Heat-bath dynamics of sequences of 4 letters with forbidden neighbours

Each site of an infinite chain holds one of a, b, c, d. There may be no string ad, bc, bd, cb, cc, da, db or dd. All allowed configurations have equal weight. At rate 1 each site is redrawn given all the others. Bound the generator's gap Δ in equilibrium.

All bounds are rounded outwards (lower ones down, upper ones up). The percentage width comes from the printed bounds, as does the percentage after “at least”, which is rounded down.

Minus the generator is H = Σhᵢ, with projectors hᵢ = 1 − (conditional average over site i). In each context, with a dot for that site, the odds of a:b:c:d are
1:1:1:0 in a·a
1:1:0:0 in a·b b·a b·b
1:0:0:1 in c·c
Elsewhere its value is forced.
The moves connect all fillings of 4 or more sites, so only constants are invariant.

H² is H plus anticommutators, and only nearby ones can be negative. They obey {hᵢ,hⱼ} ≥ −c(hᵢ + hⱼ), with c the largest canonical correlation below 1 between the two sites, given the rest. The leading cases, one for each nonzero value:
context | joint weights | c²
a··a | [[1,1,1,0], [1,1,0,0], [1,0,0,0], [0,0,0,0]] | (9x − 1)(4x − 1) = 0, x = 1/4
a··b | [[1,1,0,0], [1,1,0,0], [1,0,0,0], [0,0,0,0]] | 1/6
a··c | [[1,0,0,0], [1,0,0,0], [1,0,0,1], [0,0,0,0]] | 1/3
So c ≤ 0.578: H² ≥ (1 − 2c)H has coefficient −0.156 and fails.

The transfer matrix on a, b, c, d is [[1,1,1,0], [1,1,0,0], [1,0,0,1], [0,0,1,0]]. From x(x − 1)(x² − x − 3) = 0 its top eigenvalue is (1 + √13)/2, with eigenvector (1, 0.7676, 0.5352, 0.2324). Unrounded, these give P(aa) = 0.225, P(ab) = 0.173, P(ac) = 0.120, P(ba) = 0.173, P(bb) = 0.133, P(ca) = 0.120, P(cd) = 0.0280, P(dc) = 0.0280.

Upper bounds. A test function Σₓe^(ikx)uₓ gives Δ ≤ f/S, its Dirichlet form over its variance, per site. Below, [w] is 1 where the string w occurs and 0 elsewhere. For u = [c] − [d] at k = π, f sums probability × rate × |change|² over one direction of each move that contributes: (d→a) 0.0280 × 1/2 × 1; a(c→a)a 0.0977 × 1/3 × 1; a(c→b)a 0.0977 × 1/3 × 1. S is the Fourier sum of the covariances at all distances, and both come from unrounded values. The best few distinct bounds from each length of string, with k the best multiple of π/2 or π/3 for each u:
u | mean | covariance at distance 0, 1, … | k | S | f | Δ ≤
[c] | 0.148 | 0.126, −0.0220, 0.0340 | π | 0.297 | 0.0652 | 0.220
[d] | 0.0280 | 0.0272, −0.000784, 0.00450 | π | 0.0438 | 0.0140 | 0.320
[a] − [c] | 0.370 | 0.530, −0.153, 0.108 | π | 1.30 | 0.313 | 0.241
[c] − [d] | 0.120 | 0.162, −0.0705, 0.0468 | π | 0.509 | 0.0791 | 0.156
[ac] | 0.120 | 0.106, −0.0145, 0.00821 | π | 0.1727 | 0.07915 | 0.459
[cd] | 0.0280 | 0.0272, −0.000784, 0.00450 | π | 0.0438 | 0.0140 | 0.320
Optimizing u on 2, 3, 4, 5 sites (4, 10, 23, 53 parameters, 0.03 s) gives Δ ≤ 0.130, 0.1211, 0.1198, 0.1196 at k = π.

Lower bounds. Let εₘ be the least nonzero level of m consecutive terms with the worst fixed boundary. Terms more than 1 apart commute, so their products are ≥ 0, and ‖h‖ ≤ 1. Squaring the block and adding its translates, as Knabe did, then gives Δ ≥ (mεₘ − 1)/(m − 1). Gosset and Mozgunov's weights j(m + 1 − j) on the terms give (ε₇ − 1/12) at m = 7. A semidefinite program also finds a γ for which H² − γH splits into positive m-term pieces and positive distant products, so Δ ≥ γ.
m | largest matrix | εₘ ≥ | that boundary | Knabe | Gosset–Mozgunov | unknowns in the program | γ | seconds
2 | 6 | 0.4226 | a…c | none | none | 7 | fails (≈ −0.15) | 0.02
3 | 15 | 0.2650 | a…c | none | none | 57 | 0.00769 | 0.06
4 | 33 | 0.2046 | c…c | none | 0.00547 | 353 | 0.0952 | 0.1
5 | 78 | 0.1748 | c…c | none | 0.0349 | 1996 | 0.1125 | 2
6 | 177 | 0.1636 | a…c | none | 0.0585 | – | not run | 0.07
7 | 411 | 0.1455 | c…c | 0.00308 | 0.0621 | – | not run | 0.3

So 0.1125 ≤ Δ ≤ 0.1196, a width of 5.9% of the upper bound. The level ε₇ exceeds Δ by at least 21%.